Moment hierarchy for the spin-1/2 XXZ model on a modulated square lattice, J = (1, 0.3, 0.4, 0.8), Δ = 0.5

Spins 1/2 with Pauli matrices X, Y, Z sit on an infinite square lattice with a periodic pattern of couplings. Its 2D cell has four sites (A1 to A4), and A2(−1,0) is A2 shifted by (−1,0) cells. Each cell's eight bonds form four symmetry classes:
class 1, J₁ = 1: A1–A2, A3–A4 (making dimers)
class 2, J₂ = 0.3: A1–A2(−1,0), A3–A4(1,0) (making dimers)
class 3, J₃ = 0.4: A1–A3(−1,−1), A2–A4(0,−1) (making dimers)
class 4, J₄ = 0.8: A1–A4, A2–A3 (making dimers)
H = Σ J (XᵢXⱼ + YᵢYⱼ + Δ ZᵢZⱼ) counts each bond once, with Δ = 0.5. Bound the ground-state energy per site, e.

Bounds and proved ranges are rounded outwards (lower ends down, upper ends up), and a tiny safety margin can shift even round values. Gaps and percentages come from the printed numbers.

Let t₁, t₂, t₃, t₄ be the means of ⟨XX + YY⟩ over each class and z₁, z₂, z₃, z₄ those of ⟨ZZ⟩ over each class. Then e = 0.5 t₁ + 0.15 t₂ + 0.2 t₃ + 0.4 t₄ + 0.25 z₁ + 0.075 z₂ + 0.1 z₃ + 0.2 z₄. Averaged over spin rotations about z, a bond has ⟨XX⟩ = ⟨YY⟩ = t/2. One bond splits into blocks with ZZ = −1 and 1, with levels −2.5, 1.5, 0.5 in class 1; −0.75, 0.45, 0.15 in class 2; −1, 0.6, 0.2 in class 3; −2, 1.2, 0.4 in class 4. Term by term, e ≥ −(1/2) × 2.5 − (1/2) × 0.75 − (1/2) × 1 − (1/2) × 2 = −3.1250.

Any state bounds e from above. These repeat a unit along the given cell vectors, perhaps with commuting or disjoint gates on top, so that interval arithmetic can evaluate them on the infinite lattice.
optimized unit | repeated by | e ≤
eight unentangled spins | (1,2) (1,0) | −1.25 + 10⁻⁶
eight spins with 16 commuting gates exp(−iθSᶻSᶻ), one a bond, in local axes | (1,2) (1,0) | −1.5339
one 16-site cluster | (2,0) (1,2) | −1.5814
one 16-site cluster joined by three 4-site gates | (2,0) (1,2) | −1.5947

The matrix ⟨P†Q⟩ over any list of operators is positive semidefinite in every state. A ground state averaged over symmetries keeps its energy, so entries can be equated under translations and 4 point operations, and many vanish or coincide by spin symmetries and time reversal. Optimizing over the remaining entries, or moments, is a semidefinite program, whose dual certificate is verified in interval arithmetic. The list is centred on A1, with 1 included, and reach is the sum of an operator's sites' distances from the centre, in bonds. For example, with A1, A2, A2(−1,0), A3(−1,−1) as sites 0 to 3, the matrix's real part includes
P \ Q | X₀ | X₁ | X₂ | iZ₀Y₂ | iZ₀Y₃
X₀ | 1 | (1/2)t₁ | (1/2)t₂ | (1/2)t₂ | (1/2)t₃
X₁ | (1/2)t₁ | 1 | ⟨X₁X₂⟩ | 0 | 0
X₂ | (1/2)t₂ | ⟨X₁X₂⟩ | 1 | −z₂ | 0
iZ₀Y₂ | (1/2)t₂ | 0 | −z₂ | 1 | ⟨Y₂Y₃⟩
iZ₀Y₃ | (1/2)t₃ | 0 | 0 | ⟨Y₂Y₃⟩ | 1

rung | operators added (how many) | moments | e ≥ | relative gap to −1.5947 | seconds
1 | X, Y, Z to reach 1 (15); H's own bond strings to reach 1 (12) | 18 | −1.8303 | 15% | <0.1
2 | X, Y, Z to reach 2 (39); H's own bond strings to reach 3 (48) | 289 | −1.8303 | 15% | <0.1
3 | other Pauli strings on bonds to reach 1 (24) | 289 | −1.7230 | 8.0% | <0.1
4 | products of spins two steps apart to reach 2 (126) | 1006 | −1.6953 | 6.3% | 0.5
5 | three-spin products to reach 2 (162) | 1006 | −1.6850 | 5.7% | 0.7
6 | X, Y, Z to reach 4 (123); other Pauli strings on bonds to reach 3 (96); three-spin products to reach 3 (486) | 3995 | −1.6458 | 3.2% | 17
Three-spin products live on connected triples.

Starting from rung 5's −1.6850, each group of operators is either dropped or extended by one shell, and the extensions' gains were used to choose rung 6:
operators | e ≥ if dropped | next reach (how many) | moments | e ≥ if extended
X, Y, Z | −1.6850 | 3 (75) | 1572 | −1.6668
H's own bond strings | −1.6883 | 5 (108) | 1977 | −1.6738
other Pauli strings on bonds | −1.6850 | 3 (96) | 1571 | −1.6705
products of spins two steps apart | −1.7075 | not run | – | –
three-spin products | −1.6953 | 3 (486) | 1571 | −1.6643
Dropping products of spins two steps apart costs most, 0.0225 or 25% of that rung's gap. Of the extensions that were run, that of three-spin products gains most, 0.0207 or 23% of that rung's gap. Adding other Pauli strings on bonds gained 0.1073 at first, but none of that is lost by dropping them now.

Rung 6 raises the −3.1250 found by hand to −1.6458, with a separate certificate that isn't printed. So −1.6458 ≤ e ≤ −1.5947, which is 0.3447 to 0.3958 below the unentangled state's −1.25. Quantum Monte Carlo on 896 sites at temperature 1/10 gives an uncertified −1.6064 ± 0.0005, 77% of the way from the lower bound to the upper. Minimizing and maximizing a mean under rung 5 and e ≤ −1.5947 bounds it too.
symmetry-averaged mean | rung 6, uncertified | best trial state | proved range
t₁ | −1.417 | −1.417 | −1.797 to −0.948
t₂ | −0.675 | −0.580 | −1.202 to −0.022
t₃ | −0.712 | −0.619 | not run
t₄ | −1.169 | −1.150 | not run
z₁ | −0.526 | −0.519 | not run
z₂ | −0.099 | −0.065 | not run
z₃ | −0.126 | −0.094 | not run
z₄ | −0.373 | −0.356 | −0.712 to −0.016
XX on A1–A3 (2 steps) | 0.429 | not run | 0.234 to 0.597
XX on A1–A3(−1,0) (2 steps) | 0.305 | not run | −0.035 to 0.551
XX on A1–A1(0,1) (3 steps) | −0.293 | not run | −0.641 to 0.202
XX on A1–A3(0,−1) (3 steps) | −0.295 | not run | not run
XX on A1–A2(0,−1) (4 steps) | 0.290 | not run | not run

At other values of Δ, rung 5 and a state with commuting gates, its repeating unit and angles chosen afresh for each row, give these bounds, beside some of the rung's uncertified means:
Δ | e ≥ | e ≤ | relative gap | z₁ | z₂ | z₃ | z₄ | XX on A1–A3
−0.1 | −1.4469 | −1.3611 | 6.3% | −0.37 | −0.08 | −0.10 | −0.26 | 0.51
0.1 | −1.5166 | −1.4119 | 7.4% | −0.43 | −0.09 | −0.11 | −0.30 | 0.49
0.3 | −1.5958 | −1.4699 | 8.6% | −0.49 | −0.10 | −0.13 | −0.34 | 0.46
0.7 | −1.7855 | −1.6032 | 11% | −0.60 | −0.15 | −0.18 | −0.43 | 0.39
0.9 | −1.8991 | −1.6766 | 13% | −0.66 | −0.21 | −0.24 | −0.49 | 0.35
1.3 | −2.1812 | −2.0110 | 8.5% | −0.78 | −0.43 | −0.45 | −0.65 | 0.24